Certified correlations of a spin-(½, ½, 1, ½, ½) Heisenberg strip with five sites, one square and one pendant spin per cell

Each cell n ∈ ℤ has spins aₙ, bₙ, cₙ, dₙ and fₙ of lengths ½, ½, 1, ½ and ½ (ħ = 1), and

H = Σₙ [aₙ·bₙ + aₙ·cₙ + 0.5 (bₙ·dₙ + dₙ·fₙ) + cₙ·dₙ + cₙ·aₙ₊₁].

Bound the mean of O = bₙ·dₙ, averaged over n, in every ground state, and then other correlations.

Bounds, including those on probabilities, are rounded outwards (lower ones down, upper ones up). Widths and probabilities come from the printed bounds.

The spectrum of O runs from −0.75 to 0.25. A matrix-product state of bond dimension χ = 48 has energy at most U = −2.7785 per cell. A ground state of H is a trial state for H + tΣₙO, so if that operator's energy is at least L(t), then t⟨O⟩ ≥ L(t) − U.

For t = 1, that operator is the sum of the translates of

K = a₂·b₂ + a₂·c₂ + 1.5 b₁·d₁ + c₁·d₁ + c₁·a₂ + 0.5 d₁·f₁.

The lowest sectors of K begin at −2.770 for total spin ½, −3.143 for 3/2 and −3.2901 for 5/2. So ⟨O⟩ ≥ (−3.291 + 2.7785)/1 ≥ −0.513.

For t = −0.5, take

K = a₂·b₂ + a₂·c₂ + c₁·d₁ + c₁·a₂ + 0.5 d₁·f₁.

The cluster also holds b₁, which this operator leaves free but the sectors count. The lowest sectors of K begin at −2.603 for total spin ½, −2.763 for 3/2 and −2.763 for 5/2. So ⟨O⟩ ≤ (−2.763 + 2.7785)/(−0.5) ≤ −0.031.

Averaged over translations, any state's density matrix on the consecutive sites a₁, b₁, c₁, d₁, f₁, a₂, b₂, c₂, d₂, f₂ (written a₁…f₂) has equal marginals on its first and last five spins. Minimizing the energy over all such matrices, at round values of t picked with hindsight from the optimization below, gives:

t | L(t) | ⟨O⟩
−1 | −2.626 | ≤ −0.152
−0.5 | −2.692 | ≤ −0.173
−0.2 | −2.7594 | ≤ −0.095
0.2 | −2.8842 | ≥ −0.529
0.5 | −3.002 | ≥ −0.447
1 | −3.236 | ≥ −0.458

With t optimized for each side, and shown rounded, the interval closes as follows. Each row rests on separate certificates, which are not printed. Widths are fractions of the operator's spectral range.

best cluster tried of each length, by L(0) | L(0) | best t (lower, upper) | ⟨O⟩ | width | time
a₁…a₂ | −3.250 | 4.9, −2.16 | −0.713 to 0.097 | 81% | 0.6 s
b₁…c₂ | −2.853 | 0.877, −0.777 | −0.497 to −0.124 | 37% | 0.2 s
a₁…c₂ | −2.840 | 0.81, −0.697 | −0.486 to −0.146 | 34% | 0.3 s
b₁…f₂ | −2.827 | 0.68, −0.628 | −0.453 to −0.149 | 30% | 0.6 s
a₁…f₂ | −2.817 | 0.61, −0.56 | −0.444 to −0.175 | 27% | 2 s

Without any U, a₁…f₂ allows −0.75 to 0.25; with U = −1.99999 (χ = 1), −0.747 to 0.25; with U = −2.639 (χ = 2), −0.579 to −0.020; with U = −2.773 (χ = 4), −0.453 to −0.166.

The same method bounds other means. The last two columns, from the density matrix that gives L(0) and from the trial state, are uncertified.

operator | spectral range | proved on a₁…f₂ | width | at L(0) | trial state
aₙ·bₙ | 1 | −0.487 to −0.243 | 24% | −0.372 | −0.391
aₙ·cₙ | 1.5 | −0.804 to −0.508 | 20% | −0.668 | −0.642
bₙ·dₙ | 1 | −0.444 to −0.175 | 27% | −0.312 | −0.311
cₙ·dₙ | 1.5 | −0.937 to −0.682 | 17% | −0.832 | −0.826
cₙ·aₙ₊₁ | 1.5 | −0.790 to −0.478 | 21% | −0.648 | −0.613
dₙ·fₙ | 1 | −0.446 to −0.116 | 33% | −0.284 | −0.301
bₙ·cₙ | 1.5 | 0.373 to 0.5 | 8.5% | 0.467 | 0.469
fₙ·aₙ₊₁ | 1 | −0.283 to −0.034 | 25% | −0.162 | −0.175
cₙ·fₙ | 1.5 | 0.199 to 0.486 | 19% | 0.410 | 0.432

These averages over n have consequences. The spins aₙ and cₙ are entangled for at least some n, as −0.508 < −0.5, the limit for separable states. The spins cₙ and dₙ are entangled for at least some n, as −0.682 < −0.5. The spins cₙ and aₙ₊₁ add up to ½ with mean probability 65.2 to 86.0%.